The order of the levels of a one-electron model of V

In the continuum in three dimensions, H = −½∇² + V(r) in atomic units, with V(r) = −(1 + 22/(1 + 2.6(e^(1.4r) − 1)))/r. The parameters are round model values. A level's label starts with its number of radial nodes plus ℓ + 1. In what order do the bound levels come, as 23 spin-½ particles fill them, and how short a proof does each step have?

Bounds are rounded outwards (lower ones down, upper ones up), and each staircase's heights away from the curve that it bounds, sometimes with an extra margin. Gaps between levels come from the printed numbers.

At a fixed energy ε, w = √r times the radial function obeys w″ = Qw in the variable ln r, with Q = (ℓ + ½)² + 2r²(V − ε). By Sturm's theorem its zeros count the sector's levels below ε, and raising Q can only remove zeros. So a staircase above Q can prove that one level is below ε, and a staircase below Q that the next is above. The table lists consecutive levels from a validated integration, with the running number of states. It then gives the gap to the next level, between the middles of their intervals and relative to the lower one's binding energy, a separating ε, and the fewest steps found for the two staircases, with at most 60 each and round radii.

level | E between | states | gap | ε | steps
1s | −197.0 and −196.9 | 2 | 89% | −74 | 5 + 4
2s | −21.02 and −21.01 | 4 | 15% | – | none found
2p | −17.80 and −17.79 | 10 | 88% | −7 | 5 + 8
3s | −2.056 and −2.055 | 12 | 42% | −1.6 | 51 + 27
3p | −1.188 and −1.187 | 18 | 84% | −0.5 | 13 + 11
4s | −0.1947 and −0.1946 | 20 | 42% | −0.14 | 23 + 18
4p | −0.1122 and −0.1121 | 26 | 36% | −0.09 | 15 + 20
5s | −0.07178 and −0.07177 | 28 | 16% | −0.064 | 42 + 41
3d | −0.06034 and −0.06033 | 38 | 16% | – | none found
5p | −0.05092 and −0.05091 | 44 | – | – | –
In this model the 23 particles leave three places free in 4p.

Three of these pairs of staircases are written out below. On a step of height ±k², let a be k times its length in ln r. Then y = w′/w becomes k(y + k tanh a)/(k + y tanh a) for +k², and k(y − k tan a)/(k + y tan a) for −k². A finite first step starts w at y = k, and the last step adds a zero if it's entered with y < −k. A wall is an infinitely high step, which starts w at zero or ends the count. Each row gives the radius where a step ends, its height (proved in interval arithmetic), a, the new y and the zeros so far. The proof itself uses unrounded a and y.

For 2p < −7, Q = 2.25 − 2r + 14r² − 220r/(13e^(1.4r) − 8), and a staircase above Q must give at least one zero:
r | height | a | y | zeros
0.078 | 2.26 | – | 1.503 | 0
0.15 | −0.46 | 0.4435 | 0.5753 | 0
0.45 | −1.84 | 1.490 | −2.595 | 0
0.79 | 3.86 | 1.106 | 16.99 | 1
∞ | wall | – | – | 1

For 3s > −7, Q = 0.25 − 2r + 14r² − 220r/(13e^(1.4r) − 8), and a staircase below Q must give at most two zeros:
r | height | a | y | zeros
0.0035 | 0.09 | – | 0.3000 | 0
0.0099 | −0.19 | 0.4532 | 0.06569 | 0
0.0195 | −0.59 | 0.5207 | −0.3573 | 0
0.038 | −1.27 | 0.7519 | −2.006 | 0
0.135 | −3.62 | 2.412 | −0.1566 | 1
0.6 | −4.7 | 3.234 | −0.3595 | 2
0.85 | −1.88 | 0.4776 | −1.237 | 2
∞ | 3.28 | – | k ≈ 1.811 | 2

For 3p < −0.5, Q = 2.25 − 2r + r² − 220r/(13e^(1.4r) − 8), and a staircase above Q must give at least two zeros:
r | height | a | y | zeros
0.045 | 2.26 | – | 1.503 | 0
0.077 | 0.47 | 0.3682 | 0.9843 | 0
0.11 | −0.51 | 0.2547 | 0.5875 | 0
0.15 | −1.33 | 0.3577 | 0.1314 | 0
0.2 | −2.13 | 0.4199 | −0.5000 | 0
0.3 | −2.89 | 0.6893 | −2.509 | 0
0.94 | −3.85 | 2.241 | −0.01278 | 1
1.2 | −2.98 | 0.4215 | −0.7895 | 1
1.5 | −1.86 | 0.3043 | −1.489 | 1
1.9 | −0.29 | 0.1273 | −2.410 | 1
2.55 | 2.42 | 0.4577 | −5.182 | 1
4.7 | 14.83 | 2.355 | 4.353 | 2
∞ | wall | – | – | 2

For 4s > −0.5, Q = 0.25 − 2r + r² − 220r/(13e^(1.4r) − 8), and a staircase below Q must give at most three zeros:
r | height | a | y | zeros
0.0035 | 0.09 | – | 0.3000 | 0
0.0085 | −0.13 | 0.3199 | 0.1415 | 0
0.016 | −0.45 | 0.4243 | −0.1475 | 0
0.0265 | −0.87 | 0.4706 | −0.6764 | 0
0.044 | −1.5 | 0.6210 | −2.567 | 0
0.13 | −3.76 | 2.101 | 0.2281 | 1
0.195 | −4.83 | 0.8911 | −2.208 | 1
1.45 | −6.58 | 5.147 | 1.164 | 3
2.1 | −4.06 | 0.7463 | −0.4557 | 3
3.1 | −1.49 | 0.4754 | −1.342 | 3
∞ | 2.97 | – | k ≈ 1.723 | 3

For 4p < −0.09, Q = 2.25 − 2r + 0.18r² − 220r/(13e^(1.4r) − 8), and a staircase above Q must give at least three zeros:
r | height | a | y | zeros
0.051 | 2.26 | – | 1.503 | 0
0.078 | 0.27 | 0.2208 | 0.9924 | 0
0.105 | −0.54 | 0.2184 | 0.6380 | 0
0.135 | −1.23 | 0.2787 | 0.2753 | 0
0.17 | −1.87 | 0.3152 | −0.1601 | 0
0.22 | −2.48 | 0.4060 | −0.8754 | 0
0.43 | −3.17 | 1.193 | 22.39 | 1
0.94 | −4.58 | 1.674 | −0.4299 | 1
1.3 | −4 | 0.6485 | −2.324 | 1
7 | −2.89 | 2.862 | −1.319 | 2
8.2 | −2.04 | 0.2260 | −2.091 | 2
9.7 | −0.21 | 0.07698 | −3.281 | 2
12 | 4.18 | 0.4350 | −7.126 | 2
18.5 | 26.86 | 2.243 | 5.978 | 3
∞ | wall | – | – | 3

For 5s > −0.09, Q = 0.25 − 2r + 0.18r² − 220r/(13e^(1.4r) − 8), and a staircase below Q must give at most four zeros:
r | height | a | y | zeros
0.0024 | 0.14 | – | 0.3742 | 0
0.0053 | 0.01 | 0.07922 | 0.2949 | 0
0.0087 | −0.14 | 0.1854 | 0.1957 | 0
0.012 | −0.28 | 0.1702 | 0.09854 | 0
0.0165 | −0.47 | 0.2183 | −0.05190 | 0
0.022 | −0.69 | 0.2390 | −0.2582 | 0
0.0295 | −0.98 | 0.2904 | −0.6009 | 0
0.039 | −1.33 | 0.3220 | −1.193 | 0
0.056 | −1.9 | 0.4987 | −3.676 | 0
0.135 | −3.88 | 1.733 | 0.6735 | 1
0.175 | −4.57 | 0.5548 | −0.5449 | 1
0.235 | −5.35 | 0.6819 | −2.995 | 1
1.35 | −6.87 | 4.582 | 2.977 | 3
1.8 | −5.93 | 0.7006 | 0.4548 | 3
8 | −5.35 | 3.450 | −0.2659 | 4
9.6 | −4.24 | 0.3754 | −1.135 | 4
11 | −2.37 | 0.2096 | −1.735 | 4
13 | 0.02 | 0.02363 | −2.438 | 4
16.5 | 4.66 | 0.5147 | −3.043 | 4
∞ | 16.25 | – | k ≈ 4.031 | 4